How low can the lattice energy of rigid-ion Rb₂BaF₄ be, over all crystal structures?

Ions are modelled as classical hard spheres with central point charges: Rb⁺ of radius 1.5 Å, Ba²⁺ of radius 1.4 Å and F⁻ of radius 1.35 Å. Two ions that don't overlap have the energy Z_i Z_j/r, with r in Å, so the unit is e²/(4πε₀ Å), about 14.4 eV. The radii only define a model, which needn't reproduce a real compound. Bound E₀, the infimum of the Ewald energy per formula unit over all periodic arrangements with the composition Rb₂BaF₄, at any density and with any cell.

Bounds are rounded outwards (lower ones down, upper ones up), and the separate crystals' energies up. Gaps come from the printed bounds, as does the final percentage saved, which is rounded up.

Onsager spreads each charge over its ion's surface. By Newton's theorem no pair energy changes, and the total with the self-energies Z²/(2R) is a nonnegative field energy. So E₀ ≥ −(2/1.5 + 4/1.4 + 4/1.35)/2 ≈ −(1.3333 + 2.8571 + 2.963)/2 ≥ −3.577. Shells of like sign may overlap, since that only lowers their repulsion. So the cations' shells can grow by δ if the anions' shrink by δ. The best δ solves 2/(1.5 + δ)² + 4/(1.4 + δ)² = 4/(1.35 − δ)², and δ = 0.1 gives E₀ ≥ −(2/1.6 + 4/1.5 + 4/1.25)/2 ≈ −(1.25 + 2.6667 + 3.2)/2 ≥ −3.559.

The contact distances are Rb–Rb 3, Rb–Ba 2.9, Rb–F 2.85, Ba–Ba 2.8, Ba–F 2.75, F–F 2.7, and the radius ratios are 1.11 and 1.04. Each structure type (or its antitype) below has its free parameters tuned within a range and is shrunk until ions touch. Only the nearest shells are listed.
type | F around Rb | F around Ba | touching, to 0.5% | volume (Å³) | E, at most
spinel | 6 at 2.86, 2 at 4.95 | 4 at 2.75, 12 at 4.95 | Rb–F, Ba–F | 208 | −2.832
K₂NiF₄ (c/a = 2.86) | 1 at 2.86, 4 at 3.55 | 6 at 2.75, 16 at 6.15 | Rb–F, Ba–F | 238 | −2.791
The first is Fd-3m (origin choice 1) with a = 11.85, Ba at (0, 0, 0), Rb at (5/8, 5/8, 5/8), F at (0.384, 0.384, 0.384). Separate crystals, 2 RbF (CsCl type, −0.6184 each) + BaF₂ (fluorite type, −1.8322), give −3.069, which is lower.
The spinel type lies 0.727 above the better smearing bound. No shells overlap in it, so all of that is field energy.

More generally, replace each pair energy by a smooth h_ij(r) that is no larger beyond contact. If the matrix of Fourier transforms ĥ_ij(k) is positive semidefinite, the sum of h over all pairs and self-pairs is a sum of squares over k, so E₀ ≥ −[2h_RbRb(0) + h_BaBa(0) + 4h_FF(0)]/2. A semidefinite program takes h_ij as a Gaussian-smoothed pair energy plus a polynomial in r² times a Gaussian, and interval arithmetic verifies it. Its dual is the relaxed optimum, a set of neighbour shells (uncertified, and counted only above 0.02 neighbours) that no crystal need have. Gaps are relative to the best lattice energy found.
method | F touching Rb | F touching Ba | h_RbRb(0), h_BaBa(0), h_FF(0) | lower bound | gap | seconds (per Gaussian width)
ionic radii | – | – | 0.6667, 2.8571, 0.7407 | −3.577 | 17% | –
shifted radii | – | – | 0.625, 2.667, 0.800 | −3.559 | 16% | –
degree 3 | 6.38 | 14.3 | 0.5836, 2.5028, 0.7067 | −3.249 | 5.9% | 1.4
degree 7 | 5.87 | 12.5 | 0.5657, 2.4129, 0.7057 | −3.184 | 3.7% | 1.6
degree 15 | 5.84 | 12.3 | 0.5645, 2.4065, 0.7050 | −3.178 | 3.6% | 3.4
degree 23 | 5.84 | 12.3 | 0.5644, 2.4060, 0.7051 | −3.178 | 3.6% | 6.9
So −3.178 ≤ E₀ ≤ −3.069.

nearest shells | relaxed optimum | spinel type
Rb around Rb | 1.54 at 4.09, 2.46 at 5.71 | 6 at 4.19, 12 at 7.26
Ba around Rb | 4.55 at 3.97, 3.07 at 5.59 | 6 at 4.91, 8 at 7.70
F around Rb | 5.84 at 2.85, 16.2 at 5.39 | 6 at 2.86, 2 at 4.95
Ba around Ba | 6.97 at 3.85, 6.35 at 5.47 | 4 at 5.13, 12 at 8.38
F around Ba | 12.3 at 2.75, 34.5 at 5.27 | 4 at 2.75, 12 at 4.95
F around F | 9.49 at 3.30, 17.3 at 5.03 | 3 at 3.89, 6 at 4.19
Without the hard cores between like charges, the gap grows by less than a hundredth of itself.

So forming Rb₂BaF₄ from the separate crystals above can save at most 3.6% of their lattice energy.